Bounds on the spin states of a dimer of σ-bonded four-orbital ions with seven electrons

The cluster has eight orbitals and seven electrons, with model parameters in eV:
- ions A and B: orbitals σ, a, b and c at ε = 0, with σ raised by 0.3; U = 2, J = 0.3
Each atom has Σ εᵢnᵢ + U Σ nᵢ↑nᵢ↓, plus Kanamori's (U − 5J/2)nᵢnⱼ − 2J Sᵢ·Sⱼ + J(c†ᵢ↑c†ᵢ↓cⱼ↓cⱼ↑ + h.c.) for each pair of its orbitals. The hopping −t Σσ (c†ᵢσ cⱼσ + h.c.) has t = 0.6 for A(σ)–B(σ).

E(S) is this finite model's lowest energy with total spin S, measured from 10.2 eV, the rounded minimum without hopping. Which spin is lowest, and how much of the Hilbert space does a proof need?

Bounds are rounded outwards (lower ones down, upper ones up, after a tiny safety margin that can shift even round values). Unless stated otherwise, differences and percentages come from the printed numbers, and those marked ≤ are rounded up.

Write n(s) for an atom with n electrons and spin s. The atomic multiplets used below are
- A and B: 3(3/2) at 3.3; 3(1/2) at 4.2; 4(2) at 6.9; 4(1) at 8.1; 4(0) at 8.7

Sort the states of spin S into classes by the multiplet on each atom, merging classes that differ by a symmetry of the bond pattern. If a state's parts have lengths xₖ, then ⟨H⟩ ≥ Σ fₖxₖ² − 2Σ τₖₗxₖxₗ, where fₖ is class k's atomic energy and τₖₗ, for l < k, is the norm of the hopping between two classes. So this comparison matrix's lowest eigenvalue bounds E(S) from below. H also conserves the parity of the electron count in each of {A(σ), B(σ)}, A(a), A(b), A(c), B(a), B(b) and B(c), so each parity sector can have its own matrix, and E(S) is at least the least of their bounds. Numerically a lowest state lies in (odd, odd, odd, odd, odd, odd, odd) for S = 1/2 and 7/2. There the matrix has four classes for S = 1/2 and one class for S = 7/2. Hopping within a class lowers f by the amount shown.

class | A B | f | τ to earlier rows, S = 1/2 | τ to earlier rows, S = 7/2 | x² at the bound, S = 7/2 | true weight
1 | 4(2) 3(3/2) | 0 | 0.150 within | 0.600 within | 1.000 | 1.000
2 | 4(1) 3(3/2) | 1.2 | 0.581 to 1, 0.150 within | no such state | – | –
3 | 4(1) 3(1/2) | 2.1 | 0.600 to 2, 0.300 within | no such state | – | –
4 | 4(0) 3(1/2) | 2.7 | 0.520 to 3, 0.300 within | no such state | – | –

With their entries unrounded, the matrices' lowest eigenvalues are at least −0.4114 and −0.6001. Next, keep all states below a cut in f. Alone they give an upper bound. Keeping their coupling to the rest, whose own block is replaced by floors from its comparison matrix, gives a lower bound. For S = 7/2 the cuts keep 8 and 8 of 8 states. The last row is a verified diagonalization, and the others took 65 s in all.

method | E(1/2) | E(3/2) | E(5/2) | E(7/2)
classes by charge alone | ≥ −0.511 | ≥ −0.599 | ≥ −0.677 | ≥ −0.601
classes by multiplet | ≥ −0.412 | ≥ −0.526 | ≥ −0.593 | ≥ −0.601
classes by multiplet and parity | ≥ −0.412 | ≥ −0.526 | ≥ −0.593 | ≥ −0.601
cut at 1 eV | [−0.412, −0.149] | [−0.526, −0.299] | [−0.570, −0.449] | [−0.601, −0.599]
cut at 3 eV | [−0.349, −0.348] | [−0.440, −0.439] | [−0.523, −0.522] | [−0.601, −0.599]
all states | [−0.3487, −0.3486] | [−0.4393, −0.4392] | [−0.5225, −0.5224] | [−0.6001, −0.5999]

For S = 7/2 the multiplet bound in the sector shown is tight to 10⁻⁶ eV before rounding. The ground state is an octet, and the sextet is 77.4 to 77.7 meV higher. Given its upper bound, the rows down to classes by multiplet already exclude the other spins shown. Successive intervals from S = 1/2 are in the ratio 1 : 0.92 : 0.86, where a Heisenberg coupling gives 1 : 5/3 : 7/3 and pure double exchange gives equal ones.

With every hopping scaled, the bound by multiplet and parity and a numerical eigenvector give these brackets.

factor | E(1/2) | E(3/2) | E(5/2) | E(7/2) | width/|E(7/2)|
0.25 | [−0.0550, −0.0538] | [−0.0891, −0.0873] | [−0.1208, −0.1193] | [−0.15001, −0.14999] | ≤0.02%
0.5 | [−0.1439, −0.1348] | [−0.207, −0.193] | [−0.260, −0.248] | [−0.30001, −0.29999] | ≤0.01%
1.5 | [−0.774, −0.599] | [−0.946, −0.707] | [−0.999, −0.807] | [−0.90001, −0.89999] | ≤0.01%
2 | [−1.203, −0.943] | [−1.439, −0.987] | [−1.453, −1.097] | [−1.20001, −1.19999] | ≤0.01%